Sharing out the kinetic energy in H₆⁵⁺ as a piece of the face-centred cubic lattice

Nuclei 1–6, each of charge 1, are fixed at (0,0,1), (0,1,0), (0,2,1), (1,0,2), (1,2,2) and (2,1,2), in units of 2/√2. An electron in ℝ³, at distances r₁, …, r₆ from them, has H = −½Δ − 1/r₁ − … − 1/r₆ in atomic units. How well do fragments of fewer than 6 nuclei bound its ground energy E from below?

Bounds are rounded outwards (lower ones down, upper ones up). Gaps, and the percentages of them closed, come from the printed bounds.

The point group C₂v makes the sites within {1,3,4,5} and {2,6} equivalent. The distances are
site | to 1 | to 2 | to 3 | to 4 | to 5 | to 6
1 | 0 | 2 | 2.83 | 2 | 3.46 | 3.46
2 | 2 | 0 | 2 | 3.46 | 3.46 | 4

If H is an average of Hamiltonians with charges on fewer sites, E is at least the average of their ground energies, since H's ground state is a trial state for each of these fragments. If each fragment's weight is shared among its images under C₂v, it's enough to match the total charges 4 on {1,3,4,5} and 2 on {2,6}. Single atoms do best with charge 6 each and the weights 2/3 and 1/3, which gives E ≥ −18. For more sites, a search with linear programs picks weights, and charges in steps of 0.5. Beyond pairs it skips some sets of sites, favouring the most spread out. Pairs are certified in spheroidal coordinates, larger fragments by Birman–Schwinger.

With nearest-neighbour pairs:
−½Δ − 3/r₁ − 3/r₂ (sites 2 apart) ≥ −6.108, weight 2/3
−½Δ − 3/r₁ − 3/r₄ (sites 2 apart) ≥ −6.108, weight 1/3
The charges add up: (2/3)(3) + (1/3)(6) = 4 on {1,3,4,5}; (2/3)(3) = 2 on {2,6}. So E ≥ −(2/3)(6.108) − (1/3)(6.108) ≥ −6.108.

With all pairs:
−½Δ − 3/r₁ − 3/r₅ (sites 3.46 apart) ≥ −5.371, weight 2/3
−½Δ − 3/r₂ − 3/r₆ (sites 4 apart) ≥ −5.252, weight 1/3
The charges add up: (2/3)(6) = 4 on {1,3,4,5}; (1/3)(6) = 2 on {2,6}. So E ≥ −(2/3)(5.371) − (1/3)(5.252) ≥ −5.332.

With triples:
−½Δ − 2/r₁ − 2/r₃ − 2/r₆ (sites 2.83, 3.46, 3.46 apart) ≥ −3.377, weight 1
Its images average to H, so E ≥ −3.377.

With quadruples:
−½Δ − 1.5/r₁ − 1.5/r₂ − 1.5/r₅ − 1.5/r₆ (sites 2, 3.46, 3.46, 3.46, 4, 2 apart) ≥ −2.983, weight 2/3
−½Δ − 1.5/r₁ − 1.5/r₃ − 1.5/r₄ − 1.5/r₅ (sites 2.83, 2, 3.46, 3.46, 2, 2.83 apart) ≥ −3.149, weight 1/3
The charges add up: (2/3)(3) + (1/3)(6) = 4 on {1,3,4,5}; (2/3)(3) = 2 on {2,6}. So E ≥ −(2/3)(2.983) − (1/3)(3.149) ≥ −3.039.

All 6 nuclei together, with 13 Sturmian shells each, give −2.7699 ≤ E ≤ −2.7653 in 3.6 s. Gaps are measured from −2.7653.
fragments | site sets tried | lower | gap/(−E) | previous gap closed | added time
atoms | 2 | −18 | 551% | – | –
nearest-neighbour pairs | 2 | −6.108 | 121% | 78% | 0.1 s
all pairs | 6 | −5.332 | 93% | 23% | 0.3 s
triples | 4 | −3.377 | 22% | 76% | 9.0 s
quadruples | 5 | −3.039 | 9.9% | 55% | 16 s

By weight, the chosen pairs are 3.64 apart, against 2.83 over all 15 pairs. Searching again without one pair and its equivalents takes −5.332 to −5.440 for {1,5} and −5.371 for {2,6}. The pair bound lets each fragment choose its own state, with these uncertified moments:
state | ⟨−½Δ⟩ | ⟨1/r⟩ at 1,3,4,5 | ⟨1/r⟩ at 2,6
{1,5}, charges 3, 3 | 4.48 | 1.64 | –
{2,6}, charges 3, 3 | 4.49 | – | 1.62
all 6 | 0.53 | 0.576 | 0.495
On average they pay 4.48 of kinetic energy for 9.81 of attraction, where the real state pays 0.53 for 3.3.

The nuclei repel by at least 5.689, so the −6.108 from nearest-neighbour pairs, unlike the atoms' bound, puts this geometry above −0.5, the energy of hydrogen and 5 distant bare nuclei.